Moment hierarchy for the spin-3/2 Heisenberg model on the frustrated bilayer triangular lattice, J = (0.5, 0.5, 1)

Spins 3/2 sit on the infinite frustrated bilayer triangular lattice. Its 2D cell has two sites (A1, A2), and A1(1,0) is A1 shifted by (1,0) cells. Each cell's 13 bonds form three symmetry classes:
class 1, J₁ = 0.5: A1–A1(1,0), A1–A1(0,1), A1–A1(1,−1), A2–A2(1,0), A2–A2(0,1), A2–A2(1,−1) (in a layer, making separate nets)
class 2, J₂ = 0.5: A1–A2 (rungs, making dimers)
class 3, J₃ = 1: A1–A2(1,0), A1–A2(−1,0), A1–A2(0,1), A1–A2(0,−1), A1–A2(1,−1), A1–A2(−1,1) (diagonals between the layers, making a connected net)
H = Σ J Sᵢ·Sⱼ counts each bond once, with ħ = 1. Bound the ground-state energy per site, e.

Bounds and proved ranges are rounded outwards (lower ends down, upper ends up), and a tiny safety margin can shift even round values. Gaps and percentages come from the printed numbers.

Let c₁, c₂, c₃ be the means of ⟨S·S⟩ over each class. Then e = 1.5 c₁ + 0.25 c₂ + 3c₃. Squares give a first bound. Their four-spin terms cancel by S×S = iS, and an unbonded pair is given its extreme S·S.
Let S be A1's spin, and L₁ the sum over A1(1,0), A1(−1,0), A1(0,1), A1(0,−1), A1(1,−1), A1(−1,1), L₂ the spin of A2 and L₃ the sum over A2(1,0), A2(−1,0), A2(0,1), A2(0,−1), A2(1,−1), A2(−1,1). For U = −8.6 S − 0.5 L₁ − 0.3 L₂ − 1.5 L₃ + iS×(0.3 L₁ + 0.2 L₂ + L₃) and V = 12.9 + S·(0.3 L₁ + 0.2 L₂ + L₃),
  0 ≤ U†·U + V² = 443.76 + 21.11 S·L₁ + 13.6 S·L₂ + 64.8 S·L₃ + 0.5875 L₁² + 0.75 L₁·L₂ + 3.75 L₁·L₃ + 0.24 L₂² + 2.4 L₂·L₃ + 6L₃².
On average S·L₁ = 6c₁, S·L₂ = c₂, S·L₃ = 6c₃, L₁² ≤ 63 + 12c₁, L₁·L₂ = 6c₃, L₁·L₃ ≤ 40.5 + 6c₂ + 12c₃, L₂² = 3.75, L₂·L₃ = 6c₁ and L₃² ≤ 63 + 12c₁, so 220.11 c₁ + 36.1 c₂ + 438.3 c₃ ≥ −1011.5475.
Multiplying by 0.006845 gives e ≥ −6.92405 + R, with the remainder R = −0.00666 c₁ + 0.0029 c₂ − 0.00017 c₃ (rounded away from zero). Since c₁ ≤ 9/4, c₂ ≥ −15/4 and c₃ ≤ 9/4, R ≥ −0.02625. So e ≥ −6.9503.

Any state bounds e from above. These repeat a unit along the given cell vectors, perhaps with commuting or disjoint gates on top, so that interval arithmetic can evaluate them on the infinite lattice.
optimized unit | repeated by | e ≤
six unentangled spins | (1,1) (1,−2) | −4.5 + 10⁻⁶
six spins with 39 commuting gates exp(−iθSᶻSᶻ), one a bond, in local axes | (1,1) (1,−2) | −4.8324
three 8-site clusters | (3,0) (2,−4) | −4.6714
three 8-site clusters joined by twelve 2-site gates | (3,0) (2,−4) | −4.7330

The matrix ⟨P†Q⟩ over any list of operators is positive semidefinite in every state. A ground state averaged over symmetries keeps its energy, so entries can be equated under translations and 24 point operations, and many vanish or coincide by spin symmetries and time reversal. Optimizing over the remaining entries, or moments, is a semidefinite program, whose dual certificate is verified in interval arithmetic. The list is centred on A1, with 1 included, and reach is the sum of an operator's sites' distances from the centre, in bonds. For example, with A1, A1(1,0), A2 as sites 0 to 2, the matrix's real part, summed over components, includes
P \ Q | S₀ | S₁ | S₂ | iS₀×S₁ | iS₀×S₂
S₀ | 15/4 | c₁ | c₂ | −c₁ | −c₂
S₁ | c₁ | 15/4 | c₃ | c₁ | 0
S₂ | c₂ | c₃ | 15/4 | 0 | c₂
iS₀×S₁ | −c₁ | c₁ | 0 | 225/16 − c₁ − ⟨(S₀·S₁)²⟩ | (15/4)c₃ − Re⟨(S₀·S₁)(S₀·S₂)⟩
iS₀×S₂ | −c₂ | 0 | c₂ | (15/4)c₃ − Re⟨(S₀·S₁)(S₀·S₂)⟩ | 225/16 − c₂ − ⟨(S₀·S₂)²⟩

rung | operators added (how many) | moments | e ≥ | relative gap to −4.8324 | uncertified c₁, c₂, c₃ | seconds
1 | Sᵢ to reach 1 (14) | 7 | −7.5001 | 55% | −1.88, 3.75, −1.88 | <0.1
2 | Sᵢ to reach 3 (74) | 31 | −7.5001 | 55% | −1.88, 3.75, −1.88 | <0.1
3 | Sᵢ·Sⱼ on bonds to reach 4 (187) | 253 | −7.5001 | 55% | −1.88, 3.75, −1.88 | 0.5
4 | Sᵢ×Sⱼ on bonds to reach 3 (127) | 488 | −5.2127 | 7.9% | −1.00, 2.02, −1.40 | 1
5 | rank-2 SᵢSⱼ on bonds to reach 3 (127) | 488 | −5.2123 | 7.9% | −1.00, 2.02, −1.40 | 2
6 | products of spins two steps apart to reach 2 (180) | 1105 | −5.0808 | 5.1% | −0.99, 2.03, −1.37 | 6
7 | Sᵢ to reach 6 (254); Sᵢ·Sⱼ on bonds to reach 6 (397); Sᵢ×Sⱼ on bonds to reach 4 (187); rank-2 SᵢSⱼ on bonds to reach 6 (397) | 3070 | −5.0588 | 4.7% | −1.01, 2.05, −1.35 | 90
Rank 2 is the symmetric traceless part of the tensor product, and pairs two steps apart get all three products. The levels of a bond require −c₂ ≥ −2.25, but rungs 1, 2 and 3 have −3.75, −3.75 and −3.75. Rung 4 has −2.02.

Starting from rung 6's −5.0808, each group of operators is either dropped or extended by one shell, and the extensions' gains were used to choose rung 7:
operators | e ≥ if dropped | next reach (how many) | moments | e ≥ if extended
Sᵢ | −6.3201 | 4 (122) | 1123 | −5.0672
Sᵢ·Sⱼ on bonds | −5.2419 | 5 (307) | 1409 | −5.0808
Sᵢ×Sⱼ on bonds | −5.2423 | 4 (187) | 1418 | −5.0806
rank-2 SᵢSⱼ on bonds | −5.0809 | 4 (187) | 1418 | −5.0808
products of spins two steps apart | −5.2123 | 3 (540) | 1893 | −5.0795
Dropping Sᵢ costs most, 1.2393 or 499% of that rung's gap. Of the extensions that were run, that of Sᵢ gains most, 0.0136 or 5.5% of that rung's gap. Adding Sᵢ×Sⱼ on bonds gained 2.2874 at first, but only 0.1615 of that is lost by dropping them now.

Rung 7 raises the −6.9503 worked out above to −5.0588, with a separate certificate that isn't printed. So −5.0588 ≤ e ≤ −4.8324, which is 0.3324 to 0.5588 below the unentangled state's −4.5. Minimizing and maximizing a mean under rung 6 and e ≤ −4.8324 bounds it too.
symmetry-averaged mean | rung 7, uncertified | best trial state | proved range
c₁ | −1.008 | −1.112 | −1.291 to 1.128
c₂ | 2.054 | 2.194 | ≥ −0.806 (valid, but the solve stopped short)
c₃ | −1.353 | −1.238 | −2.110 to −1.148
S·S on A1–A1(1,1) (2 steps) | 2.054 | not run | 1.431 to 2.248
S·S on A1–A1(2,0) (2 steps) | −0.887 | not run | −1.238 to 1.173
S·S on A1–A1(2,1) (3 steps) | −0.990 | not run | −1.308 to 1.065
S·S on A1–A2(2,1) (3 steps) | −1.049 | not run | not run
S·S on A1–A1(2,2) (4 steps) | 2.018 | not run | not run

At other values of J₂, rung 6 and a state with commuting gates, its repeating unit and angles chosen afresh for each row, give these bounds, beside the rung's uncertified means:
J₂ | e ≥ | e ≤ | relative gap | c₁ | c₂ | c₃ | S·S on A1–A1(1,1)
−0.1 | −5.7204 | −5.4950 | 4.1% | −1.12 | 2.18 | −1.31 | 2.08
0.1 | −5.5033 | −5.2734 | 4.4% | −1.10 | 2.16 | −1.32 | 2.08
0.3 | −5.2892 | −5.0524 | 4.7% | −1.06 | 2.12 | −1.34 | 2.07
0.7 | −4.9132 | −4.6162 | 6.4% | 0.95 | −0.59 | −2.05 | 2.02
0.9 | −5.0816 | −4.8682 | 4.4% | 1.94 | −2.03 | −2.36 | 2.02
1.3 | −5.5321 | −5.3246 | 3.9% | 2.09 | −2.41 | −2.36 | 2.02